Bound states of a waveguide junction with four leads

· · · ↑ · · · ·
· · · A B · · ·
· · · C D E · ·
· · · · F · · ·
· · G H I J · ↑
↑ · K L · M N O
P Q R · · · S ·
· ↓ · · · · · ·

A to S are unit squares. Each arrow continues its row or column to infinity. With hard walls, bound the eigenvalues λₙ of −∇² below the continuum.

Bounds are rounded outwards (lower ones down, upper ones up). Gaps and binding energies come from the printed numbers.

The leads are 1 wide, so the continuum's edge is π² = 9.869604. Cutting off the leads and separating these pieces, with Neumann conditions on all sides that aren't entirely wall, can only lower any level that lies below the edge:

piece | size | hard on | levels/π²
AB, KL | 2×1 | left, right | (1/2)² + 0 = 1/4; too high: 1 + 0 = 1
CD | 2×1 | left | (1/4)² + 0 = 1/16; (3/4)² + 0 = 9/16; too high: (1/4)² + 1 = 17/16
E | 1×1 | right, bottom, top | too high: (1/2)² + 1 = 5/4
F | 1×1 | left, right | too high: 1 + 0 = 1
GHIJ | 4×1 | left, right | (1/4)² + 0 = 1/16; (1/2)² + 0 = 1/4; (3/4)² + 0 = 9/16; too high: 1 + 0 = 1
MNO, PQR | 3×1 | left, right | (1/3)² + 0 = 1/9; (2/3)² + 0 = 4/9; too high: 1 + 0 = 1
S | 1×1 | left, right, bottom | too high: 1 + (1/2)² = 5/4

With eleven values below 1, at most eleven levels lie there. Hard walls around ABCD (2×2, with 1/2) and GHKL (2×2, with 1/2) prove at least two.

Cut each lead off. A hard wall at the cut raises the levels. A Robin wall with the coefficient κ = √(t − ε), where t is that lead's threshold, can only lower any level that lies below the energy ε. With ε at the edge, finite elements (Lehmann–Goerisch from below, Ritz from above) bracket the count:

lead kept, in widths | Robin levels ≥ | hard levels ≤ | count | time
0 | 3.997, 4.455, 5.939, 6.974, 7.461, 7.878, 8.932, 9.421, 10.38 | 4.331, 4.463, 7.316, 7.927, 8.799, 9.039, 10.26 | 6 to 8 | 1.0 s
1/2 | 4.172, 4.459, 7.111, 7.234, 7.679, 8.178, 9.166, 9.624, 10.27 | 4.199, 4.461, 7.243, 7.661, 7.879, 8.425, 9.474, 10.21 | 7 to 8 | 1.2 s
3/2 | 4.185, 4.459, 7.209, 7.399, 7.738, 8.276, 9.247, 9.692, 10.09 | 4.186, 4.461, 7.214, 7.423, 7.748, 8.298, 9.306, 9.894 | 7 to 8 | 1.3 s

Putting ε at each level gives the lower bounds below, and trial tails that decay at the rate κ give the upper ones. Binding is the edge minus the upper bound.

n | κ | lower | upper | binding/edge | gap/binding
1 | 2.383 | 4.18552 | 4.18556 | 57.6% | 0.00070%
2 | 2.325 | 4.46001 | 4.46004 | 54.8% | 0.00055%
3 | 1.63 | 7.21135 | 7.21154 | 26.9% | 0.0071%
4 | 1.567 | 7.41121 | 7.41143 | 24.9% | 0.0089%
5 | 1.457 | 7.74327 | 7.74352 | 21.5% | 0.012%
6 | 1.257 | 8.28666 | 8.28703 | 16.0% | 0.023%
7 | 0.7713 | 9.27433 | 9.27450 | 6.03% | 0.029%
8 | 0.3416 | 9.75265 | 9.75278 | 1.18% | 0.11%

So exactly eight levels lie below the edge, and the hard walls miss one. The maps give the trial probabilities in percent (uncertified), with the sign of ψ, or ± where both signs matter.

n = 1, with 1% in the leads:
 ·  ·  · 21 21  ·  ·  ·
 ·  ·  · 20 35  1  ·  ·
 ·  ·  ·  ·  1  ·  ·  ·
 ·  · <1 <1 <1 <1  ·  ·
 ·  · <1 <1  · <1 <1 <1
<1 <1 <1  ·  ·  · <1  ·

n = 2, with under 1% in the leads:
  ·   ·   ·  <1  <1   ·   ·   ·
  ·   ·   ·  <1  <1  <1   ·   ·
  ·   ·   ·   ·  <1   ·   ·   ·
  ·   · +20 +27  +2  <1   ·   ·
  ·   · +26 +24   ·  <1  <1  <1
 <1  <1  +1   ·   ·   ·  <1   ·

n = 3, with 2% in the leads:
  ·   ·   ·  −1  <1   ·   ·   ·
  ·   ·   ·  <1  +1  <1   ·   ·
  ·   ·   ·   ·  +5   ·   ·   ·
  ·   ·  <1  +3 +20 +13   ·   ·
  ·   ·  −2  <1   · +14 +22  +5
 −1  −5  −3   ·   ·   ·  +3   ·

n = 4, with 12% in the leads:
  ·   ·   ·  <1  <1   ·   ·   ·
  ·   ·   ·  <1  <1  <1   ·   ·
  ·   ·   ·   ·  <1   ·   ·   ·
  ·   ·  <1  −1  <1  +1   ·   ·
  ·   ·  +2  <1   ·  +3  +9  +3
+12 +42 +13   ·   ·   ·  +2   ·

n = 5, with 4% in the leads:
  ·   ·   ·  −4  −1   ·   ·   ·
  ·   ·   ·  <1  +5  +1   ·   ·
  ·   ·   ·   ·  +9   ·   ·   ·
  ·   ·  −1  +4 +24  +4   ·   ·
  ·   ·  −2  <1   ·  −2 −21  −8
 +2  +4  <1   ·   ·   ·  −4   ·

n = 6, with 7% in the leads:
  ·   ·   · −27  ±5   ·   ·   ·
  ·   ·   ·  ±3 +32  +6   ·   ·
  ·   ·   ·   ·  +5   ·   ·   ·
  ·   ·  <1  −2  −6  −3   ·   ·
  ·   ·  +1  <1   ·  <1  +2  +1
 <1  <1  <1   ·   ·   ·  <1   ·

n = 7, with 12% in the leads:
  ·   ·   ·  <1  <1   ·   ·   ·
  ·   ·   ·  <1  <1  <1   ·   ·
  ·   ·   ·   ·  <1   ·   ·   ·
  ·   ·  ±1 −13  ±2 +10   ·   ·
  ·   · +17  ±2   ·  +8  ±2  −7
−10  ±3 +13   ·   ·   ·  <1   ·

n = 8, with 43% in the leads:
  ·   ·   ·  +1  <1   ·   ·   ·
  ·   ·   ·  <1  <1  <1   ·   ·
  ·   ·   ·   ·  +2   ·   ·   ·
  ·   ·  −2  ±1  +5  −3   ·   ·
  ·   ·  ±2  <1   · −10  ±3 +12
 −8  ±2  +6   ·   ·   ·  <1   ·